6 repelling beads joined by 9 springs

Classical beads a to f move in three dimensions. Each of the springs ab, ac, ad, bc, bd, bf, cd, ce, cf has the energy r²/2, and each of the 15 pairs of beads adds 1/r², r being their distance. Springs can cross. Enclose the lowest energy E₀.

Bounds are rounded outwards (lower ones down, upper ones up), the best c down, and energies in other dimensions up. Gaps come from the printed bounds.

For any w > 0, 1/r² ≥ m(w) − wr²/2 with m = √(2w), and equality at w = 2/r⁴. Giving each pair a weight w leaves Σ m(w) plus a quadratic form in the positions, with the matrix Ω = L − L(w), where L is the springs' graph Laplacian and L(w) that of the weights. So Ω ⪰ 0 proves E₀ ≥ Σ m(w).

Equal weights. The degrees are 3, 4, 5, 3, 1, 2, and det(λ − L) = λ(λ − 1)(λ − 2)(λ − 4)(λ − 5)(λ − 6). Its lowest nonzero root, 1, must cover the eigenvalue 6w of L(w), so w = 0.1666 (rounded down) and E₀ ≥ 8.65.

Paths. There are 9, 6 pairs at graph distances D = 1, 2. Try w = c/D⁴. By Cauchy–Schwarz a pair's r² is at most D times the sum of r² along a shortest path, so it loads each spring there by c/D³, shared equally among such paths. The loads, divided by c, are
ce: 1 + 4/8 = 1.5
cf: 1 + 2/8 = 1.25
ac cd: 1 + (3/2)/8 = 1.1875
bc bf: 1 + 1/8 = 1.125
ab bd: 1 + (1/2)/8 = 1.0625
ad: 1
Loads up to 1 keep Ω ⪰ 0, so c ≈ 0.6667. The unrounded c gives m ≈ 1.1547, 0.2887 and E₀ ≥ 12.12. Testing Ω directly allows c = 0.7619, for 12.96.

Free weights. E is convex in the Gram matrix of the beads, so its minimum in 5 dimensions is easy to find, and its unrounded distances give the best w, here rounded down.
pairs | D | r | w | m
ab bd | 1 | 1.208 | 0.939 | 1.370401
ac cd | 1 | 1.273 | 0.761 | 1.233694
ad | 1 | 1.170 | 1.06 | 1.456022
bc | 1 | 1.190 | 0.996 | 1.411382
bf | 1 | 1.224 | 0.892 | 1.335665
ce | 1 | 1.354 | 0.594 | 1.089954
cf | 1 | 1.311 | 0.676 | 1.162755
ae de | 2 | 2.362 | 0.0642 | 0.358329
af df | 2 | 2.115 | 0.1 | 0.447214
be | 2 | 2.538 | 0.0481 | 0.310161
ef | 2 | 2.232 | 0.0806 | 0.401497
Ω has the diagonal 0.076, 0.186, 1.212, 0.076, 0.149, 0.151, and exact elimination finds only the positive pivots 0.08, 0.137, 0.177, 0.0009, 0.0007. So E₀ ≥ 13.9867. Weights of 14 digits (<0.01 s) give 13.995642, and with the best of 150 descents in 3D,
13.995642 ≤ E₀ ≤ 13.995643.

Relative to the upper bound, the gap is 38% with equal weights, 13% with paths, 7.4% with the best c and under 0.0001% with free weights. The relaxed optimum spans 3 dimensions (numerically), with Σx² = 4.21, 2.69, 0.684 along its principal axes. The best energies found in 1D (20.2599) and in 2D (14.4201) obey the same bound.